Second-order bounds on the electron repulsion of NO⁺

NO⁺ has a bond of 1.06 Å, with z pointing from N to O. Ĥ is the Coulomb Hamiltonian of 10 electrons (4 more are frozen) in 8 orbitals: 3σ² 4σ² 1π⁴ 5σ² of Hartree–Fock (RHF) in cc-pVTZ, and the 3 virtual combinations closest to the STO-3G space. Its rounded integrals define a finite-basis problem, not the continuum one. Energies are in Eh, with totals counted from E(RHF) = −128.966 Eh. The Fock levels are 3σ −2.157 (58% on O), 4σ −1.349 (74% on O), 1π −1.152 (63% on O), 5σ −1.140 (77% on N), 2π −0.232 (63% on N) and 6σ 0.595 (56% on N). Percentages are uncertified weights of orbitals on atoms and, below, of vectors in excitations i → a of the RHF determinant (only the largest are listed).

ψ is the lowest of 328 ¹A₁ states (in C₂v), and A is the electron repulsion, Σ1/r_ij over pairs of the 10 active electrons (in Eh). Operators are projected on these states. Enclose ⟨A⟩ in ψ with a width quadratic in the error of the trial states φ: configuration interaction truncated by excitation rank. A sharp floor under the second level may be used. Bounds are rounded outwards. Widths are taken from the printed bounds; other table entries, intermediate steps and diagnostics use unrounded values.

As exceptions, shares of the width and ratios quoted in the text come from the printed numbers. The bound s on the sine of φ's angle to ψ is rounded up.

On the ¹A₁ states, verified factorizations give A₋ = 23.82 ≤ A ≤ A₊ = 32.4. The second ¹A₁ level (93% 1π → 2π), rounded down, is β = 0.305. A verified Cholesky factorization of Ĥ − β plus a rank-one term proves that only ψ lies below it (this step needs the whole matrix, and is not timed below). Let E and a be the means in φ, r = (Ĥ − E)φ, σ = ‖r‖ and f = (A − a)φ. By Temple and Eckart, the sine of φ's angle to ψ is at most s = σ/√(σ² + (β − E)²).

For x ⊥ φ, subtracting [Ĥ, |x⟩⟨φ| − |φ⟩⟨x|] from A leaves ⟨A⟩ unchanged since ψ is an eigenstate (the hypervirial theorem). In φ, the mean becomes a′ = a − 2⟨r, x⟩ and the spread ρ = ‖f − Kx‖, where K is Ĥ − E projected off φ. Splitting ψ along and across φ then puts ⟨A⟩ between a′ ∓ 2sρ + s²(A∓ − a′ ∓ 2σ‖x‖), and solving Kx ≈ f removes the term linear in s.

CISDTQ has E = −0.1546 and σ = 0.05415, so s = 0.05415/√(0.05415² + 0.4596²) ≈ 0.12. It has a = 25.920, ‖f‖ = 0.8934 and ⟨r, f⟩ = 0.00110. On f, K has mean 1.7526 and root mean square 1.9572, so the best multiple is x = (1.7526/1.9572²) f = 0.458 f, with ρ = 0.8934×√(1 − (1.7526/1.9572)²) ≈ 0.398. With x minimizing ρ among m vectors f, Kf, …:
m | ms | ρ | ‖x‖ | a′ | 2sρ | lower | upper
0 | – | 0.893 | 0 | 25.920 | 0.209 | 25.68 | 26.22
1 | 0.7 | 0.398 | 0.409 | 25.919 | 0.0931 | 25.79 | 26.11
2 | 2 | 0.217 | 0.574 | 25.919 | 0.0507 | 25.83 | 26.06
4 | 4 | 0.0767 | 0.698 | 25.920 | 0.0179 | 25.87 | 26.03
8 | 5 | 0.00464 | 0.736 | 25.920 | 0.00109 | 25.88 | 26.02
16 | 7 | 2.38×10⁻⁵ | 0.736 | 25.920 | 5.56×10⁻⁶ | 25.88 | 26.01

At m = 8 the bounds are 25.920 − 0.00109 − 0.0137×(2.100 + 0.080) and 25.920 + 0.00109 + 0.0137×(6.480 + 0.080). The two terms in ρ are then 1.6% of the width, against 77% at m = 0. The last x is 61% 1π → 2π, 9.1% 4σ → 6σ and 7.4% 1π² → 2π², and its largest contributions to a′ − a are 0.00050 (1π⁴ 5σ → 2π⁴ 6σ), 0.00029 (3σ 1π³ 5σ → 2π³ 6σ²) and −0.00023 (3σ 1π⁴ 5σ → 2π⁴ 6σ²).

Diagonalization gives 25.920, from which these errors are counted. Each row uses the first m within 15% of its best width (before clipping to A's range), and the last column divides its width by 0.280, the distance from RHF's 26.200 to the uncertified true 25.920 (A₋ or A₊ marks a bound no better than that):
φ | dimension | σ | s | error of a | of the last a′ | width at m = 0 | m used | lower | upper | relative width
RHF | 1 | 0.605 | 0.894 | 0.28 | −0.12 | 8.6 | 1 | A₋ | A₊ | 31
CISD | 44 | 0.217 | 0.437 | 0.016 | −0.0021 | 3.3 | 4 | 25.3 | 27.3 | 7.1
CISDT | 127 | 0.180 | 0.371 | 0.033 | −0.0020 | 2.7 | 4 | 25.5 | 27.0 | 5.4
CISDTQ | 251 | 0.0541 | 0.117 | −0.00015 | −3.9×10⁻⁵ | 0.54 | 8 | 25.88 | 26.02 | 0.50
CISDTQ5 | 309 | 0.0194 | 0.0422 | 0.00054 | −3.5×10⁻⁶ | 0.17 | 8 | 25.915 | 25.932 | 0.061

From CISD to CISDTQ5, s falls 10-fold, the plain width 19-fold and the corrected one 120-fold. The RHF value, 26.1996, is first excluded by CISDTQ, and CISDTQ5 proves that correlation in this space lowers ⟨A⟩ by 0.267 to 0.285 Eh.

Changing N–O from 1.06 Å, with new orbitals, CISDTQ5 gives:
N–O | RHF | range | s | m | ρ | a′ | lower | upper
0.90 Å | 27.93 | [25.04, 33.88] | 0.019 | 8 | 0.0016 | 27.7035 | 27.7025 | 27.7056
1.20 Å | 25 | [22.9, 31.17] | 0.077 | 8 | 0.0070 | 24.664 | 24.652 | 24.703
1.40 Å | 23.65 | [21.82, 29.62] | 0.15 | 8 | 0.017 | 23.24 | 23.20 | 23.38
1.70 Å | 22.22 | [20.64, 27.76] | 0.22 | 8 | 0.039 | 21.68 | 21.60 | 21.99

So ⟨A⟩ falls at each step from 0.90 Å to 1.70 Å.